A waveguide of width 3 with three bulges

x | 0 | 4 | 6 | 8 | 10 | 11 | 14 | 17 | 19 | 21 | 25 | 31
ceiling | 3 | 2 | 1 | −1 | 1 | 3 | 1 | 4 | 4 | 5 | 3 | 3
floor | 0 | 1 | −1 | −3 | −3 | −2 | −2 | −1 | 0 | 0 | 1 | 0

Two hard walls run straight between these heights, and level beyond them. Bound the eigenvalues λₙ of −∇² below the continuum.

Bounds are rounded outwards (lower ones down, upper ones up), and all levels with the potential V are rounded down. Gaps and percentages come from the printed numbers.

The continuum's edge is π²/9 = 1.096623. A cross-section of width w costs at least V = π²/w², so the lowest level of −f″ + Vf is a lower bound. Trial states f(x) times the local transverse ground state instead see W = V + (π²(a² + ab + b²)/3 + (a − b)²/4)/w², where a and b are the floor's and ceiling's slopes. So every level of −f″ + Wf is an upper bound (Born–Huang).

x | w | a, b | Ww²
0 to 4 | 3 to 1 | 1/4, −1/4 | 49π²/48 + 1/16 = 10.14
4 to 6 | 1 to 2 | −1, −1/2 | 19π²/12 + 1/16 = 15.69
6 to 8 | 2 | −1, −1 | 2π² = 19.74
8 to 10 | 2 to 4 | 0, 1 | 4π²/3 + 1/4 = 13.41
10 to 11 | 4 to 5 | 1, 2 | 10π²/3 + 1/4 = 33.15
11 to 14 | 5 to 3 | 0, −2/3 | 31π²/27 + 1/9 = 11.44
14 to 17 | 3 to 5 | 1/3, 1 | 40π²/27 + 1/9 = 14.73
17 to 19 | 5 to 4 | 1/2, 0 | 13π²/12 + 1/16 = 10.75
19 to 21 | 4 to 5 | 0, 1/2 | 13π²/12 + 1/16 = 10.75
21 to 25 | 5 to 2 | 1/4, −1/2 | 17π²/16 + 9/64 = 10.63
25 to 31 | 2 to 3 | −1/6, 0 | 109π²/108 + 1/144 = 9.968

At the energy edge − κ², the solution that decays on the left starts with f′/f = κ. By Sturm, a level lies lower exactly if f has a node or ends with f′/f < −κ. In unit steps, integrate with each step's least V at κ = 0.77, and with its largest W at κ = 0.59. The integration carries unrounded values.

to x | w there | least V | f′/f | largest W | f′/f
1 | 5/2 | 1.097 | 0.770 | 1.622 | 0.872
2 | 2 | 1.579 | 0.999 | 2.534 | 1.298
3 | 3/2 | 2.467 | 1.373 | 4.506 | 1.923
4 | 1 | 4.386 | 1.957 | 10.138 | 3.061
5 | 3/2 | 4.386 | 1.970 | 15.689 | 3.865
6 | 2 | 2.467 | 1.430 | 6.973 | 2.502
7 | 2 | 2.467 | 1.403 | 4.935 | 2.053
8 | 2 | 2.467 | 1.401 | 4.935 | 2.046
9 | 3 | 1.097 | 0.872 | 3.352 | 1.629
10 | 4 | 0.617 | 0.533 | 1.490 | 0.961
11 | 5 | 0.395 | 0.270 | 2.072 | 1.130
12 | 13/3 | 0.395 | 0.123 | 0.609 | 0.450
13 | 11/3 | 0.526 | 0.129 | 0.851 | 0.383
14 | 3 | 0.734 | 0.306 | 1.271 | 0.625
15 | 11/3 | 0.734 | 0.405 | 1.637 | 0.886
16 | 13/3 | 0.526 | 0.304 | 1.096 | 0.667
17 | 5 | 0.395 | 0.145 | 0.785 | 0.424
18 | 9/2 | 0.395 | 0.028 | 0.531 | 0.130
19 | 4 | 0.487 | 0.011 | 0.672 | 0.045
20 | 9/2 | 0.487 | −0.005 | 0.672 | −0.032
21 | 5 | 0.395 | −0.119 | 0.531 | −0.276
22 | 17/4 | 0.395 | −0.264 | 0.588 | −0.628
23 | 7/2 | 0.546 | −0.301 | 0.868 | −1.299
24 | 11/4 | 0.806 | −0.036 | 1.405 | node
25 | 2 | 1.305 | 0.621 | 2.657 | –
26 | 13/6 | 2.102 | 1.197 | 2.492 | –
27 | 7/3 | 1.813 | 1.149 | 2.123 | –
28 | 5/2 | 1.579 | 1.051 | 1.831 | –
29 | 8/3 | 1.388 | 0.956 | 1.595 | –
30 | 17/6 | 1.229 | 0.870 | 1.402 | –
31 | 3 | 1.097 | 0.790 | 1.242 | –

The first ends above −0.77 with no node, so no level is below 0.5037. The second has a node, so λ₁ ≤ 0.7486. These and finer steps give these levels, where with V only the first is a bound:

step | levels with V | with W
1 | 0.5155, 0.6401, 0.7773, 1.09104 | 0.7424, 1.0764
1/4 | 0.5631, 0.7104, 0.8345 | 0.6757, 0.9705
1/32 | 0.5782, 0.7344, 0.8543 | 0.6583, 0.9438, 1.0753

Cutting off a lead 1.5 widths down with a Robin wall of coefficient κ leaves a tail that costs at least its threshold minus κ². So λₙ is at least the smaller of that and the cut region's n-th level, which finite elements bound by Lehmann–Goerisch. The same functions, with tails that decay at the rate κ, give upper bounds. Binding is the edge minus the upper bound.

n | κ | lower | upper | binding/edge | gap/binding
1 | 0.674 | 0.642207 | 0.642208 | 41.4% | 0.00022%
2 | 0.4609 | 0.884048 | 0.884070 | 19.4% | 0.010%
3 | 0.3522 | 0.972520 | 0.972523 | 11.3% | 0.0024%

Neumann cuts at x = 0 and 31 leave level 4 at or above 1.327, so exactly three levels lie below the edge. Of the binding energies of the first three, in steps of 1/32, V gives 114%, 170% and 195%, and W gives 96%, 72% and 17%.